56 electrons with spin and two valleys in a two-dimensional parabolic dot

N = 56 electrons with spin and two valleys have H = Σ½(pᵢ² + rᵢ²) + ΣV(rᵢⱼ) on ℝ², in oscillator units, with V = 4/r for each of 1540 pair distances r. E is the ground-state energy.

Bounds are rounded outwards (lower ones down, upper ones up), and the constants in the tangent bound in the safe direction. Gaps come from the printed numbers.

Filling shells gives 4 × 1 + 8 × 2 + 12 × 3 + 16 × 4 + 16 × 5 = 200 for V = 0, of which 199 is internal. Keeping fractions x of the internal kinetic energy and y of the trap leaves 199√(xy).

Tangent: convexity in r² gives 1/r ≥ 3/(2 × 6.15) − r²/(2 × 6.15³). Over 1540 pairs that uses 56 × 4/6.15³ ≤ 0.962992 of the trap, so E ≥ 1 + 199√0.037008 + 9240/6.15, at least 1541.72.

Pairs: give them 0.8 of the kinetic energy and 0.99 of the trap, as 1.6p²/56 + 0.99r²/112 + 4/r each. Its levels are certified to be at least 1.0121 if even and 1.0129 if odd, and the Young diagram [4¹⁴] allows the most even pairs, (1540 − 280)/2 = 630. So E ≥ 1 + 199√(0.2 × 0.01) + 630 × 1.0121 + 910 × 1.0129 ≥ 1569.26. Giving them everything, as Hall and Post do, yields 1570.86, which is better.

Onsager: centre a countercharge 56 on the centre of mass, ρ = 0, with surface density ∝ √(8.15² − ρ²). In the plane its potential is at least 42π(1 − ρ²/132.845)/8.15, and its self-energy is 940.8π/8.15. Spreading each electron on a sphere of radius 8.15/√168 costs at most √168/8.15. As field energy is positive, ΣV + 0.97496 × ½Σρᵢ² ≥ 4 × (543.977 − 89.060) up to rounding, so E ≥ 1 + 199√0.02504 + 1819.668, at least 1852.15.

From above, average the C(20, 16) determinants of least quanta at internal frequency Ω. By relative quanta q, with 1/r in units of √(πΩ/2):
q | pairs | ⟨1/r⟩ | product
0 | 54705/304 | 1 | 179.9507
1 | 28315/76 | 1/2 | 186.2829
2 | 34209/152 | 1/2 | 112.5296
3 | 6085/19 | 3/8 | 120.0987
4 | 11415/76 | 3/8 | 56.3240
5 | 13035/76 | 5/16 | 53.5979
6 | 9471/152 | 5/16 | 19.4716
7 | 1855/38 | 35/128 | 13.3481
8 | 2835/304 | 35/128 | 2.5500
The sum is 744.1535, so the energy is 1 + 99.5(Ω + 1/Ω) + 3730.6324√Ω, and Ω = 0.14 gives E ≤ 2121.52.

Relative to the shift 2121.52 − 200, the gaps are 30% for the tangent, 29% for pairs and 14% for Onsager, so 1852.15 ≤ E ≤ 2121.52.

For other N:
N | free | tangent point | tangent bound | radius | Onsager | Ω | upper
28 | 72 | 4.9 | 479.41 | 6.5 | 539.17 | 0.16 | 657.53
55 | 195 | 6.1 | 1495.67 | 8.1 | 1794.39 | 0.14 | 2058.23
57 | 205 | 6.2 | 1587.98 | 8.2 | 1910.65 | 0.14 | 2185.60
112 | 560 | 7.75 | 4921.72 | 10.25 | 6198.93 | 0.12 | 6809.86